Effective mass along ∇x from the ground state's density, in an orthorhombic lattice with space group Pca2₁

In the infinite continuum, H = −∇² + (∇²√ρ)/√ρ has ground state √ρ, where

ρ = 1 − 0.1 C₁ − 0.25 C₂ − 0.35 C₃ + 0.35 C₄
C₁ = cos y
C₂ = sin x sin y
C₃ = cos x sin y sin z
C₄ = sin 2x cos z

The coordinates are the phases of the reciprocal basis vectors, in which ∇² = ∂x² + 1.5∂y² + 2∂z². For small k along ∇x the lowest band is φ|k|². Bound φ = m/m*, which is also a mean-field condensate's superfluid fraction at this density.

Bounds are rounded outwards (lower ones down, upper ones up). Percentages come from the printed numbers.

For periodic u, the state √ρ exp(iκ(x + u)) has energy κ²J, where J = ⟨ρ|∇(x + u)|²⟩ is a mean over the cell. The best u is exact to order κ², so φ = min J. Subdividing the cell proves 0.37 ≤ ρ ≤ 1.63, so φ ≥ 0.37. By Cauchy–Schwarz, any conserved current also gives a lower bound. A uniform one gives φ ≥ 1/⟨1/ρ⟩ ≥ 0.92, and straight streamlines (Leggett) the mean of each line's harmonic mean, φ ≥ 0.93. At fixed x, ρ averages to 1, so no u(x) improves on φ ≤ 1.

Any u has a residual r = ∇·ρ∇(x + u), and correcting it would lower J by exactly ⟨r (−∇·ρ∇)⁻¹ r⟩. Replacing ρ there by its extremes puts the minimum between J − R/0.37 and J − R/1.63, where R = ⟨r (−∇²)⁻¹ r⟩. These 20 waves are needed, with −∇²f = tf:

wave | t | mean square
f₁ = cos x sin y | 2.5 | 1/4
f₂ = sin x sin y sin z | 4.5 | 1/8
f₃ = cos 2x cos z | 6 | 1/4
f₄ = sin z | 2 | 1/2
f₅ = sin 2x | 4 | 1/2
f₆ = sin x sin y cos z | 4.5 | 1/8
f₇ = cos 2x sin z | 6 | 1/4
f₈ = cos x sin 2y | 7 | 1/4
f₉ = cos 2x cos y cos z | 7.5 | 1/8
f₁₀ = cos 2y sin z | 8 | 1/4
f₁₁ = sin x sin 2y sin z | 9 | 1/8
f₁₂ = sin 2x cos 2y | 10 | 1/4
f₁₃ = cos x sin y sin 2z | 10.5 | 1/8
f₁₄ = cos 2x cos 2y sin z | 12 | 1/8
f₁₅ = sin 2x cos 2z | 12 | 1/4
f₁₆ = sin 3x sin y cos z | 12.5 | 1/8
f₁₇ = sin 4x | 16 | 1/2
f₁₈ = sin 2x cos 2y cos 2z | 18 | 1/8
f₁₉ = cos 3x sin y sin 2z | 18.5 | 1/8
f₂₀ = sin 4x cos 2z | 24 | 1/4

∇x·∇C₁ = 0, ∇x·∇C₂ = f₁, ∇x·∇C₃ = −f₂ and ∇x·∇C₄ = 2 f₃. So u = 0 has r = −0.25 f₁ + 0.35 f₂ + 0.7 f₃ and R = 0.25²×(1/4)/2.5 + 0.35²×(1/8)/4.5 + 0.7²×(1/4)/6 ≈ 0.03007, giving 0.918 ≤ φ ≤ 0.982, which gains nothing from below. Next vary u in f₁, f₂ and f₃.

−∇·(C₁∇f₁) = 2 f₈
−∇·(C₂∇f₁) = (1/2) f₅ − (5/4) f₁₂
−∇·(C₃∇f₁) = (1/2) f₇ − (3/4) f₁₀ − (5/4) f₁₄
−∇·(C₄∇f₁) = (1/4) f₆ + (9/4) f₁₆
−∇·(C₁∇f₂) = 3 f₁₁
−∇·(C₂∇f₂) = (1/2) f₄ − f₇ − (5/4) f₁₀ + (7/4) f₁₄
−∇·(C₃∇f₂) = (1/4) f₅ − (5/8) f₁₂ − (3/4) f₁₅ + (9/8) f₁₈
−∇·(C₄∇f₂) = (9/8) f₁₃ − (17/8) f₁₉
−∇·(C₁∇f₃) = 6 f₉
−∇·(C₂∇f₃) = −2 f₆ + 4 f₁₆
−∇·(C₃∇f₃) = (3/2) f₁₃ + (5/2) f₁₉
−∇·(C₄∇f₃) = 2 f₁₇ + 3 f₂₀

With coefficients c₁, c₂ and c₃, J = 1 + 0.125 c₁ − 0.0875 c₂ − 0.35 c₃ + 0.625 c₁² + 0.5625 c₂² + 1.5 c₃². Near its minimum, u = −0.1 f₁ + 0.08 f₂ + 0.12 f₃ has J ≈ 0.96995 and
r = −0.01 f₂ − 0.02 f₃ + 0.01 f₄ − 0.0055 f₅ − 0.05125 f₆ − 0.0375 f₇ − 0.02 f₈ + 0.072 f₉ + 0.00125 f₁₀ + 0.024 f₁₁ + 0.01375 f₁₂ + 0.0315 f₁₃ + 0.07875 f₁₄ − 0.021 f₁₅ + 0.19875 f₁₆ − 0.084 f₁₇ + 0.0315 f₁₈ + 0.1645 f₁₉ − 0.126 f₂₀.
Then R ≈ 0.00135 (its largest parts being 29% from f₁₆, 16% from f₁₇ and 14% from f₁₉), so 0.9663 ≤ φ ≤ 0.9692. The best u has the symmetry of ∇x·∇ρ, and all such waves up to a cutoff give:

symmetrized waves in u | J ≤ | φ ≥ | φ ≤ | width/(1 − φ) | time
11 with t ≤ 6 | 0.9698 | 0.9667 | 0.9691 | 7.6% | 1 ms
26 with t ≤ 12 | 0.9696 | 0.9669 | 0.9690 | 6.7% | 6 ms
59 with t ≤ 20.5 | 0.96875 | 0.96816 | 0.96862 | 1.5% | 2 ms
134 with t ≤ 36 | 0.968521 | 0.968468 | 0.968509 | 0.13% | 3 ms
295 with t ≤ 61.5 | 0.9684992 | 0.9684964 | 0.9684986 | 0.0070% | 7 ms
436 with t ≤ 80.5 | 0.96849827 | 0.96849756 | 0.96849811 | 0.0017% | 12 ms

So 1.03252653 ≤ m*/m ≤ 1.03252713. Second order in ρ − 1 gives 1 − 0.03007, which is provably too high, by about 4.5% of 1 − φ. Along ∇y, φ lies in [0.9799, 0.9800], so that direction is lighter. Along ∇z, φ lies in [0.9822, 0.9823], so that direction is lighter.

Changing the modulation gives:

ρ | second order | certified φ
1 − 0.05 C₁ − 0.125 C₂ − 0.175 C₃ + 0.175 C₄ | 0.9925 | [0.9924, 0.9925]
1 − 0.25 C₂ − 0.35 C₃ + 0.35 C₄ | 0.9699 | [0.9686, 0.9687]
1 − 0.1 C₁ − 0.35 C₃ + 0.35 C₄ | 0.9762 | [0.9754, 0.9755]
1 − 0.1 C₁ − 0.25 C₂ + 0.35 C₄ | 0.9733 | [0.9722, 0.9723]
1 − 0.1 C₁ − 0.25 C₂ − 0.35 C₃ | 0.9903 | [0.9901, 0.9902]